Rotational levels of ⁸⁵Rb¹²⁷I up to J = 80

For the ¹Σ⁺ state of ⁸⁵Rb¹²⁷I, let ρ = r/(3.261 Å) > 0 be the scaled bond length and z = 1 − 1/ρ. At rotational quantum number J, in cm⁻¹,

H_J = 0.03116(−d²/dρ² + J(J + 1)/ρ²) + V, V = 142000z² − 204000z³ − 68000z⁴ − 181000z⁵ + 10000000z⁶.

The constant B = 0.03116 belongs to the reduced mass 50.873 u. V was fitted to CCSD(T)/def2-TZVPP energies from 2.99 to 3.66 Å (rms error 0.3 cm⁻¹ about its unrounded minimum) and made to keep a single well outside that range; the rounded numbers define H_J.

Bound the lowest eigenvalue E(J) for J ≤ 80, and the rotational constant B₀ = 0.03116⟨1/ρ²⟩ of the J = 0 state. All claims are about this model, not about experiment.

Bounds, including the coefficients of linear ones, the range of B₀'s percentage change and any figure marked "at least", are rounded outwards (lower ones down, upper ones up). Gaps and percentages come from the printed numbers.

By Sturm's theorem V ≥ 112490z² for all z < 1. The right side is Kratzer's potential, 112490/ρ² − 224980/ρ + 112490. Its 1/ρ² term joins the centrifugal one, leaving a Coulomb problem at any J. With g = 112490/0.03116 = 3610077.02 and n = ½ + √(g + (J + ½)²),

E(J) ≥ 112490·(1 − g/n²).

At J = 0, n = 1900.520335 and E ≥ 59.1; at J = 80, n = 1902.224815 and E ≥ 260.5. The curve 113000(z − 0.0005)² − 1, also under V and with its own g = 3626444.16, gives a lower bound β on the next level when n is raised by 1.

Trial functions ρ^p exp(−bρ) have rational moments. For J = 0 take p = 2132.1 and b = 2130, so that (4264.2 − k)⟨zᵏ⁺¹⟩ = (4.2 − 2k)⟨zᵏ⟩ + k⟨zᵏ⁻¹⟩ and ⟨z⟩ = 0.000985, ⟨z²⟩ = 0.000235074, ⟨z³⟩ = 4.73×10⁻⁷, ⟨z⁴⟩ = 1.65×10⁻⁷, ⟨z⁵⟩ = 2.97×10⁻¹⁰ and ⟨z⁶⟩ = 1.94×10⁻¹⁰. The kinetic energy is 0.03116·2130²/4263.2 = 33.1605 and ⟨V⟩ = 33.3805 − 0.0965 − 0.0112 − 0.0001 + 0.0019. The sum ε, rounded up below, is an upper bound, and with the variance σ² Temple's lower bound is ε − σ²/(β − ε).

J | Kratzer's bound | p | b | ε | σ² | β | Temple's bound
0 | 59.1 | 2132.1 | 2130 | 66.436 | 3.25 | 176.6 | 66.405
20 | 72.2 | 2132.3 | 2130 | 79.499 | 3.24 | 189.6 | 79.469
40 | 110.2 | 2132.85 | 2130 | 117.432 | 3.22 | 227.5 | 117.402
60 | 173.0 | 2129.8 | 2126 | 180.194 | 3.24 | 290.1 | 180.163
80 | 260.5 | 2128.1 | 2123 | 267.719 | 3.23 | 377.5 | 267.688

At J = 80 the gap between the bounds, relative to the rotational energy 201.3, is 3.6% with Kratzer's curve (200 ms) and 0.015% with Temple's (60 ms, given β). Mixing in the powers ρ^(p−2) to ρ^(p+2) gives [267.709852, 267.709863], or 5.5×10⁻⁶% (4 ms, given β, p and b), and with ρ^(p−4) to ρ^(p+4) the gap is 5.0×10⁻⁷% (6 ms). Those nine functions give 66.426970 ≤ E(0) ≤ 66.426971, 79.490523 ≤ E(20) ≤ 79.490524, 117.423330 ≤ E(40) ≤ 117.423331, 180.185270 ≤ E(60) ≤ 180.185271 and 267.709861 ≤ E(80) ≤ 267.709862.

H_J is linear in λ = J(J + 1), so E is a minimum of linear functions and concave in λ. It lies above the chord from λ = 0 to 6480, and below the line given by the J = 0 trial function, whose ⟨1/ρ²⟩ is 4260²/(4264.2·4263.2). For all 81 values of J at once,

66.426 + 0.0310621λ ≤ E(J) ≤ 66.436 + 0.031106λ.

At J = 40 (λ = 1640) this reads 117.367844 ≤ E ≤ 117.44984. The chord loses 0.055 there, against 7.2 for Kratzer's curve.

B₀ is the slope at λ = 0, so it lies between the slopes of the chords on either side. The operator is just as well defined for the unphysical λ = ±¼. Thirteen functions give E ≥ 66.41919403650 at λ = −¼, E ≤ 66.42697067999 at 0 and E ≥ 66.43474732260 at ¼, so 0.0311065704 ≤ B₀ ≤ 0.0311065740. Zero-point motion thus changes the rotational constant of ⁸⁵Rb¹²⁷I by −0.1715% to −0.1714%. Dunham's first-order estimate, with ω = 2√(0.03116·142000) and a₁ = −204000/142000 − 2, is B + 3B²(1 + a₁)/ω = 0.0311066504, too high by at least 7.6×10⁻⁸.

Concavity also makes the rigid rotor E(0) + B₀λ an upper bound. Its certified excess, beside the usual centrifugal estimate (0.03116²/142000)λ², is:

J | excess | estimate
20 | [0.0012055, 0.0012091] | 0.00120616
40 | [0.0184144, 0.0184224] | 0.0183905
60 | [0.091746, 0.091762] | 0.091594
80 | [0.287684, 0.287710] | 0.287115

At J = 80 the estimate is too low by at least 0.00056.

Gaps and ratios use the printed bounds unless stated. Intermediate decimals and uncertified values are each rounded from full precision.